One electron on the bare nuclei of C₂H₅ClS (SMILES CC(S)Cl)

The 9 nuclei of C₂H₅ClS are fixed by this idealized Z-matrix, in bohr and degrees:
C1
C2 C1 2.85
S3 C2 3.45 C1 110
Cl4 C2 3.35 C1 110 S3 120
H5 C1 2.05 C2 111 S3 180
H6 C1 2.05 C2 112 S3 −60
H7 C1 2.05 C2 111 S3 60
H8 C2 2.05 C1 110 H5 60
H9 S3 2.55 C2 96 C1 70
One nonrelativistic electron in ℝ³ has H = −½Δ − Σ Zᵢ/rᵢ in atomic units. We enclose the deepest levels of this ion, C₂H₅ClS⁴⁹⁺.

Bounds are rounded outwards (lower ones down, upper ones up). Percentages come from the printed numbers.

Near a nucleus Z, the other 8 attract by Φ + U₁ + U₂ + …, where the multipole Uₗ has the angular mean square (Mₗrˡ)²/(2l+1), so M₁ is the field. Its 1s level should be near e = −Z²/2 − Φ. Distances are shown rounded, but all sums use them unrounded.
S3: Φ = 6/5.17 + 6/3.45 + 17/5.53 + 1/7.02 + 1/5.57 + 1/5.54 + 1/4.55 + 1/2.55 ≈ 7.086, so e ≈ −135.086. The fields, 0.56 from Cl4, 0.50 from C2, 0.22 from C1, 0.15 from H9 and 4 more, combine to M₁ = 1.31; M₂ = 0.217 and M₃ = 0.055.
Cl4: Φ = 6/5.09 + 6/3.35 + 16/5.53 + 1/5.47 + 1/5.50 + 1/6.93 + 1/4.46 + 1/5.42 ≈ 6.780, so e ≈ −151.280. The fields, 0.53 from C2, 0.52 from S3, 0.23 from C1, 0.050 from H8 and 4 more, combine to M₁ = 1.31; M₂ = 0.254 and M₃ = 0.054.

Cutting space into disjoint balls and their exterior, with Neumann conditions, lowers every level. For a nucleus alone in a ball of radius d, the slopes of hydrogen's regular s and p solutions at Zd give floors, in units of Z²: Cl (d = 0.9) has its first two levels above −0.501×289 and −0.126×289; S (d = 0.9) has its first two levels above −0.501×256 and −0.127×256; C (d = 0.7) has no level under −0.522×36; H (d = 0.6) has no level under −2.557. In Cl4's ball the others attract by at most Σ Z/(distance − 0.9) ≈ 6/4.19 + 6/2.45 + 16/4.63 + 1/4.57 + 1/4.60 + 1/6.03 + 1/3.56 + 1/4.52, which rounds up to 8.5. The exterior's potential is harmonic, so it is lowest on some ball's surface. For each ball, here are that attraction, the floors under its first two levels, and the floor under the potential on its surface.
ball | others | first | second | surface
C1 | 13.0 | −31.8 | – | −21.6
C2 | 17.0 | −35.8 | – | −25.6
S3 | 8.9 | −137.2 | −41.5 | −26.7
Cl4 | 8.5 | −153.3 | −45.0 | −27.4
H9 (the worst H) | 15.3 | −17.9 | – | −17.0
So at most 2 levels lie under ρ = −45, set by Cl4's second level, and the ground energy is at least −153.3, against −1250 for the united atom. The balls tried give no ρ a full hartree above the 1s levels of C, so those aren't enclosed.

With that count, Temple's lower bound lies about σ²/(−45 − e) under the energy of a trial function with variance σ². A plain 1s has σ² ≈ M₁²/Z² + 9M₂²/2Z⁴ + 45M₃²/Z⁶. The factor 1 + Σ Uₗ(1/(lZ²) + r/((l+1)Z)), over l ≤ L, cancels those multipoles and gains about 9M₁²/4Z⁴ + 15M₂²/2Z⁶ + 525M₃²/8Z⁸.
S3: σ² ≈ 1.31²/256 + 0.217²/14564 + 0.055²/372827 ≈ 0.0067, and with every remainder bounded it is at most 0.0067, costing 0.0067/90.1 = 7.4×10⁻⁵. Polarizing gains 5.9×10⁻⁵ + 2.1×10⁻⁸ + 4.6×10⁻¹¹, and leaves σ² ≤ 3.7×10⁻⁶, 3.4×10⁻⁸, 2.5×10⁻⁸ for L = 1, 2, 3.
Cl4: σ² ≈ 1.31²/289 + 0.254²/18560 + 0.054²/536390 ≈ 0.0059, and with every remainder bounded it is at most 0.0060, costing 0.0060/106 = 5.7×10⁻⁵. Polarizing gains 4.6×10⁻⁵ + 2.0×10⁻⁸ + 2.7×10⁻¹¹, and leaves σ² ≤ 3.8×10⁻⁶, 2.2×10⁻⁸, 1.6×10⁻⁸ for L = 1, 2, 3.

Lehmann's method treats the 2 functions together: if (H−λ)(H−ρ) is negative on the span of m of them, m levels lie between λ and ρ. Terms between sites are bounded by Cauchy–Schwarz. This and Ritz's upper bounds take 0.2 s of interval arithmetic. The table has each level's enclosure without polarization, its widths before rounding as L grows, and the best enclosure.
level | near | L=0 | widths at L=1, 2, 3 | best | width/Φ
1 | Cl4 | [−151.279616, −151.279559] | 4×10⁻⁸, 2×10⁻¹⁰, 1×10⁻¹⁰ | [−151.279605953, −151.279605952] | 1×10⁻⁸%
2 | S3 | [−135.085767, −135.085692] | 4×10⁻⁸, 3×10⁻¹⁰, 2×10⁻¹⁰ | [−135.085751145, −135.085751144] | 1×10⁻⁸%

To more digits S3's e is in [−135.0856927, −135.0856926], so level 2 lies between 5.84×10⁻⁵ and 5.86×10⁻⁵ below it. The balls' −153.3 was 1.3% too low.